Seven pairs in 14 evenly spaced levels, with a repulsion that is offset near the Fermi level

A grain has 14 twofold levels at ε₁, …, ε₁₄ = 0, 1, …, 13. With b_i† creating a pair in level i and n_i = b_i†b_i = 0 or 1, H = Σ 2ε_i n_i − Σ G_ij b_i†b_j, where G_ij = 0.8 if both i and j lie in 6…9, and −0.8 otherwise. Bound the lowest energy E of 14 electrons that are all paired (3,432 states).

Bounds are rounded outwards (lower ones down, upper ones up). Gaps come from the printed numbers.

The best single filling of seven levels gives E ≤ 42 + 2.4 = 44.4. Second-order perturbation theory lowers that by 0.8²/2 + 0.8²/4 + 0.8²/4 + 0.8²/4.4 + … (49 terms) ≈ 2.994, to 41.406, which the bounds below show to be over E. ⟨H⟩ is linear in the positive matrix P_ij = ⟨b_i†b_j⟩ of trace 7, and a single pair's energies are ≥ 0.30, 2.31, 4.25, 5.96, …, so E ≥ 7·0.30 = 2.10. Yang's cap of 7·8/14 = 4 on P's eigenvalues gives E ≥ 4·0.30 + 3·2.31 ≥ 8.13.

Projected BCS gives E ≤ 41.894 and diagonalization gives E ≤ 41.023, a gain of 3.377 on the single filling, and gaps are shares of that. Minimizing ⟨H⟩ under more and more conditions that every state obeys (⪰ 0 marks a Gram matrix) gives lower bounds:
(1) P ⪰ 0, ⟨n_i⟩ ≤ 1 and Σ⟨n_i⟩ = 7 (105 moments, 40 ms): E ≥ 30.221, gap 320%. This optimum has |P(6,7)| = 1.00, above √((1 − ⟨n₆⟩)(1 − ⟨n₇⟩)) = √((1 − 1.00)(1 − 1.00)), which (2) forbids.
(2) Holes, ⟨b_i b_j†⟩ ⪰ 0 (105 moments, 40 ms): E ≥ 39.542, gap 44%.
(3) Positive density matrices for all 91 sets of two levels (196 moments, 0.2 s): E ≥ 39.542, no gain to these digits.
(4) ⟨n_i n_j⟩ ⪰ 0 and Σ_j ⟨n_i n_j⟩ = 7⟨n_i⟩ (196 moments, 0.3 s): E ≥ 40.691, gap 9.8%. This optimum violates (5), with the eigenvalue −0.0066 at k = 7.
(5) The 28 matrices ⟨m b_i†b_j + (1 − m) b_j b_i†⟩ ⪰ 0, with m = n_k or 1 − n_k and i, j ≠ k (196 moments, 0.4 s): E ≥ 40.694, gap 9.7%.
(6) Both halves of (5) separately, with Σ_(k≠i,j) ⟨n_k b_i†b_j⟩ = 6 P_ij for i ≠ j (1,288 moments, 2 s): E ≥ 40.862, gap 4.8%.
At (5), dropping (2) gives 40.570, (3) gives 39.780 and (4) gives 40.666.

Some of the moments at some of these optima (uncertified), beside the trial states':
optimum | (1) | (2) | (4) | (6) | projected BCS | diagonalization
⟨n₁⟩ | 1.00 | 0.99 | 0.99 | 0.99 | 1.00 | 0.99
⟨n₄⟩ | 1.00 | 0.96 | 0.97 | 0.97 | 0.98 | 0.98
⟨n₅⟩ | 0.00 | 0.91 | 0.95 | 0.95 | 0.96 | 0.96
⟨n₆⟩ | 1.00 | 0.55 | 0.83 | 0.83 | 0.82 | 0.83
⟨n₇⟩ | 1.00 | 0.50 | 0.70 | 0.69 | 0.68 | 0.69
⟨n₈⟩ | 0.62 | 0.50 | 0.34 | 0.34 | 0.35 | 0.34
⟨n₉⟩ | 0.38 | 0.50 | 0.18 | 0.20 | 0.20 | 0.19
⟨n₁₀⟩ | 0.00 | 0.05 | 0.03 | 0.03 | 0.01 | 0.02
⟨n₁₁⟩ | 0.00 | 0.03 | 0.02 | 0.02 | 0.01 | 0.01
⟨n₁₄⟩ | 0.00 | 0.01 | 0.01 | 0.01 | 0.002 | 0.01
P(7,1) | −0.85 | −0.06 | −0.04 | −0.04 | −0.04 | −0.03
P(7,6) | 1.00 | 0.47 | 0.19 | 0.20 | 0.21 | 0.20
P(7,8) | 0.79 | 0.50 | 0.37 | 0.36 | 0.34 | 0.34
P(7,9) | 0.61 | 0.50 | 0.27 | 0.27 | 0.27 | 0.26
P(7,14) | 0.00 | −0.06 | −0.05 | −0.05 | −0.03 | −0.04
P's top eigenvalue | 5.90 | 2.30 | 1.59 | 1.57 | 1.55 | 1.51

In all, E is 40.862 to 41.023, with the lower bound from step (6), whose own certificate isn't printed. Other sectors are bounded by separate runs of step (6) and of the trial states. A single electron added to level 8 blocks it and brings ε = 7, for an energy of 49.584 to 49.615, while 7 pairs have 40.862 to 41.023 and 8 have 54.630 to 54.702. The first minus the mean of the other two, an odd–even difference, is 1.721 to 1.869, so an unpaired electron in this level costs energy.